How much charge puts FH⁹⁺'s 1sσ level at −50?

An electron in ℝ³ has H = −½Δ − λ(9/r_A + 1/r_B) in atomic units, with A and B fixed 0.1 apart. 1sσ is the lowest level with axial angular momentum 0. We enclose the coupling λ at which its energy is −50.

Bounds are rounded outwards (lower ones down, upper ones up), and the denominator ⟨P·WP⟩ is rounded down. Gaps come from the printed bounds.

Put ξ = (r_A+r_B)/0.1, η = (r_B−r_A)/0.1 and ψ = e^(−0.5ξ)P(ξ,η). Times 2r_Ar_B, the equation becomes LP = λWP, with W = ξ + 0.8η ≥ 0.2 and
LP = −(ξ²−1)(P_ξξ − P_ξ) − 2ξ(P_ξ − 0.5P) − (1−η²)(P_ηη − 0.25P) + 2ηP_η.
L is symmetric for the weight e^(−ξ), under which ξ and η are independent, with ⟨ξ⟩ = 2, ⟨ξ²⟩ = 5, ⟨η²⟩ = 1/3, ⟨η⁴⟩ = 1/5, ⟨η⁶⟩ = 1/7, ⟨η⁸⟩ = 1/9 and ⟨η¹⁰⟩ = 1/11.

λ is the lowest eigenvalue of this problem, and Temple's bound needs a floor ρ under the second. The values of 1/λ are the eigenvalues of the attraction relative to −½Δ + 50. For one charge Z they are (1/10)Z times 1 (once), 1/2, 1/3, …, from hydrogen's levels at m = 0. By Weyl's inequality, the sum's second is at most A's second plus B's first. So 1/λ₂ ≤ (9/10)(1/2) + (1/10)(1), and ρ = 20/11 will do. Adding the two top ones already gives λ ≥ 1.

L acts as
L(1) = 0.25 + ξ − 0.25η²,
L(η) = 2.25η + ξη − 0.25η³,
L(η²) = −2 + 6.25η² + ξη² − 0.25η⁴,
L(η³) = −6η + 12.25η³ + ξη³ − 0.25η⁵,
so P = 47 + 20η + 5η² + η³ has LP = 1.75 + 47ξ + 39η + 20ξη + 19.5η² + 5ξη² + 7.25η³ + ξη³ − 1.25η⁴ − 0.25η⁵ and WP = 47ξ + 37.6η + 20ξη + 16η² + 5ξη² + 4η³ + ξη³ + 0.8η⁴.
Then ⟨P·LP⟩/⟨P·WP⟩ ≈ 5718.903/5573.801, the mean, is between 1.02603 and 1.02604, so λ ≤ 1.02604. The residual f = LP − 1.03WP is
1.75 − 1.41ξ + 0.272η − 0.6ξη + 3.02η² − 0.15ξη² + 3.13η³ − 0.03ξη³ − 2.074η⁴ − 0.25η⁵.
Averaged over η, f² is about 7.224 − 7.717ξ + 2.261ξ², and its exact coefficients give ⟨f²⟩ ≤ 3.10. The variance is at most ⟨f²/W⟩/⟨P·WP⟩, and W ≥ 0.2 puts that under 3.10/(0.2×5573.801) ≤ 0.00279. Temple's bound, mean − variance/(ρ − mean), is λ ≥ 1.02603 − 0.00279/(20/11 − 1.02604) ≥ 1.0225.

Goerisch's device recovers what W ≥ 0.2 wastes: for any polynomial w, ⟨f²/W⟩ ≤ 2⟨fw⟩ − ⟨Ww²⟩ + ⟨(f−Ww)²⟩/0.2. From 15.5 at w = 0, the best w of degrees (0,1) in ξ and η gives 8.49 (λ ≥ 1.02410), (1,2) gives 3.20 (λ ≥ 1.02530), (1,4) gives 2.60 (λ ≥ 1.02544), (2,6) gives 1.53 (λ ≥ 1.02568) and (4,8) gives 1.13 (λ ≥ 1.02577).

At w = 0, dropping any term but the 47 from 47 + 20η + 5η² + η³ leaves [0.18, 1.09] without 20η, [0.929, 1.029] without 5η² and [1.0207, 1.0261] without η³.

Lehmann's method maximizes Temple's bound over all P of given degrees in ξ and η, still with ρ = 20/11. The small w has the same degrees as P, and the large w, which the gap refers to, one more in ξ and two more in η. Each row raises whichever degree turns out to help more.
degrees | λ ≥ (small w) | λ ≥ (large w) | λ ≤ | gap/λ | time
(0,0) | 0.258 | 0.887 | 1.084 | 19% | 2 ms
(0,1) | 0.966 | 1.015 | 1.029 | 1.4% | 3 ms
(0,2) | 1.02277 | 1.02518 | 1.02602 | 0.082% | 3 ms
(1,2) | 1.02477 | 1.02555 | 1.02594 | 0.038% | 7 ms
(1,3) | 1.02559 | 1.02579 | 1.02591 | 0.012% | 10 ms
(2,3) | 1.025807 | 1.025865 | 1.025903 | 0.0037% | 20 ms
(3,3) | 1.025864 | 1.025887 | 1.025902 | 0.0015% | 50 ms
(4,3) | 1.0258808 | 1.0258943 | 1.0259011 | 0.00066% | 70 ms
(4,4) | 1.0258921 | 1.0258968 | 1.0259009 | 0.00040% | 0.1 s

By scaling, charges 9 and 1 at the distance 0.1λ have the energy (−50)/λ². By the virial theorem, distance times energy falls as they part, so FH⁹⁺ at 0.1 has 1sσ above (−50)/1.025896 ≥ −48.74.